Sharing out the kinetic energy in H₇⁶⁺ as a pentagonal bipyramid

Nuclei 1–5 (charge 1) are at height z = 0, 1.275 from the z axis, at azimuths 0°, 72°, …, 288°; nucleus 6 (charge 1) is at (0,0,1.5); nucleus 7 (charge 1) is at (0,0,−1.5). They are held fixed. An electron in ℝ³, at distances r₁, …, r₇ from them, has H = −½Δ − 1/r₁ − … − 1/r₇ in atomic units. How well do fragments of fewer than 7 nuclei bound its ground energy E from below?

Bounds are rounded outwards (lower ones down, upper ones up). Gaps, and the percentages of them closed, come from the printed bounds.

The point group D₅h makes the sites within {1–5} and {6,7} equivalent. The distances are
site | to 1 | to 2 | to 3 | to 4 | to 5 | to 6 | to 7
1 | 0 | 1.50 | 2.43 | 2.43 | 1.50 | 1.97 | 1.97
6 | 1.97 | 1.97 | 1.97 | 1.97 | 1.97 | 0 | 3

If H is an average of Hamiltonians with charges on fewer sites, E is at least the average of their ground energies, since H's ground state is a trial state for each of these fragments. If each fragment's weight is shared among its images under D₅h, it's enough to match the total charges 5 on {1–5} and 2 on {6,7}. Single atoms do best with charge 7 each and the weights 5/7 and 2/7, which gives E ≥ −24.5. For more sites, a search with linear programs picks weights, and charges in steps of 0.5. Beyond pairs it skips some sets of sites, favouring the most spread out. Pairs are certified in spheroidal coordinates, larger fragments by Birman–Schwinger.

With nearest-neighbour pairs:
−½Δ − 3.5/r₁ − 3.5/r₂ (sites 1.50 apart) ≥ −8.72, weight 3/7
−½Δ − 3.5/r₁ − 3.5/r₆ (sites 1.97 apart) ≥ −7.98, weight 4/7
The charges add up: (3/7)(7) + (4/7)(3.5) = 5 on {1–5}; (4/7)(3.5) = 2 on {6,7}. So E ≥ −(3/7)(8.72) − (4/7)(7.98) ≥ −8.30.

With all pairs:
−½Δ − 3.5/r₁ − 3.5/r₃ (sites 2.43 apart) ≥ −7.59, weight 5/7
−½Δ − 3.5/r₆ − 3.5/r₇ (sites 3 apart) ≥ −7.30, weight 2/7
The charges add up: (5/7)(7) = 5 on {1–5}; (2/7)(7) = 2 on {6,7}. So E ≥ −(5/7)(7.59) − (2/7)(7.30) ≥ −7.51.

With triples:
−½Δ − 2/r₁ − 2/r₂ − 2.5/r₄ (sites 1.50, 2.43, 2.43 apart) ≥ −4.88, weight 2/13
−½Δ − 2/r₁ − 2/r₃ − 2/r₆ (sites 2.43, 1.97, 1.97 apart) ≥ −4.29, weight 3/13
−½Δ − 2.5/r₁ − 2.5/r₃ − 2.5/r₆ ≥ −5.86, weight 8/13
The charges add up: (2/13)(6.5) + (3/13)(4) + (8/13)(5) = 5 on {1–5}; (3/13)(2) + (8/13)(2.5) = 2 on {6,7}. So E ≥ −(2/13)(4.88) − (3/13)(4.29) − (8/13)(5.86) ≥ −5.35.

With quadruples:
−½Δ − 2/r₁ − 1.5/r₂ − 1.5/r₃ − 2/r₄ (sites 1.50, 2.43, 2.43, 1.50, 2.43, 1.50 apart) ≥ −4.90, weight 3/7
−½Δ − 1.5/r₁ − 1.5/r₃ − 1.5/r₆ − 1.5/r₇ (sites 2.43, 1.97, 1.97, 1.97, 1.97, 3 apart) ≥ −3.68, weight 2/7
−½Δ − 2/r₁ − 2/r₃ − 2/r₆ − 2/r₇ ≥ −5.29, weight 2/7
The charges add up: (3/7)(7) + (2/7)(3) + (2/7)(4) = 5 on {1–5}; (2/7)(3) + (2/7)(4) = 2 on {6,7}. So E ≥ −(3/7)(4.90) − (2/7)(3.68) − (2/7)(5.29) ≥ −4.67.

All 7 nuclei together, with 20 Sturmian shells each, give −4.24534 ≤ E ≤ −4.24446 in 3.2 s. Gaps are measured from −4.24446.
fragments | site sets tried | lower | gap/(−E) | previous gap closed | added time
atoms | 2 | −24.5 | 477% | – | –
nearest-neighbour pairs | 2 | −8.30 | 96% | 80% | 90 ms
all pairs | 4 | −7.51 | 77% | 19% | 0.1 s
triples | 4 | −5.35 | 26% | 66% | 10 s
quadruples | 4 | −4.67 | 10% | 62% | 14 s

By weight, the chosen pairs are 2.59 apart, against 2.02 over all 21 pairs. Searching again without one pair and its equivalents takes −7.51 to −8.30 for {1,3} and −7.82 for {6,7}. The pair bound lets each fragment choose its own state, with these uncertified moments:
state | ⟨−½Δ⟩ | ⟨1/r⟩ at 1–5 | ⟨1/r⟩ at 6,7
{1,3}, charges 3.5, 3.5 | 6.01 | 1.94 | –
{6,7}, charges 3.5, 3.5 | 6.10 | – | 1.91
all 7 | 0.79 | 0.752 | 0.635
On average they pay 6.04 of kinetic energy for 13.6 of attraction, where the real state pays 0.79 for 5.0.

The nuclei repel by at least 10.81, so the −8.30 from nearest-neighbour pairs, unlike the atoms' bound, puts this geometry above −0.5, the energy of hydrogen and 6 distant bare nuclei.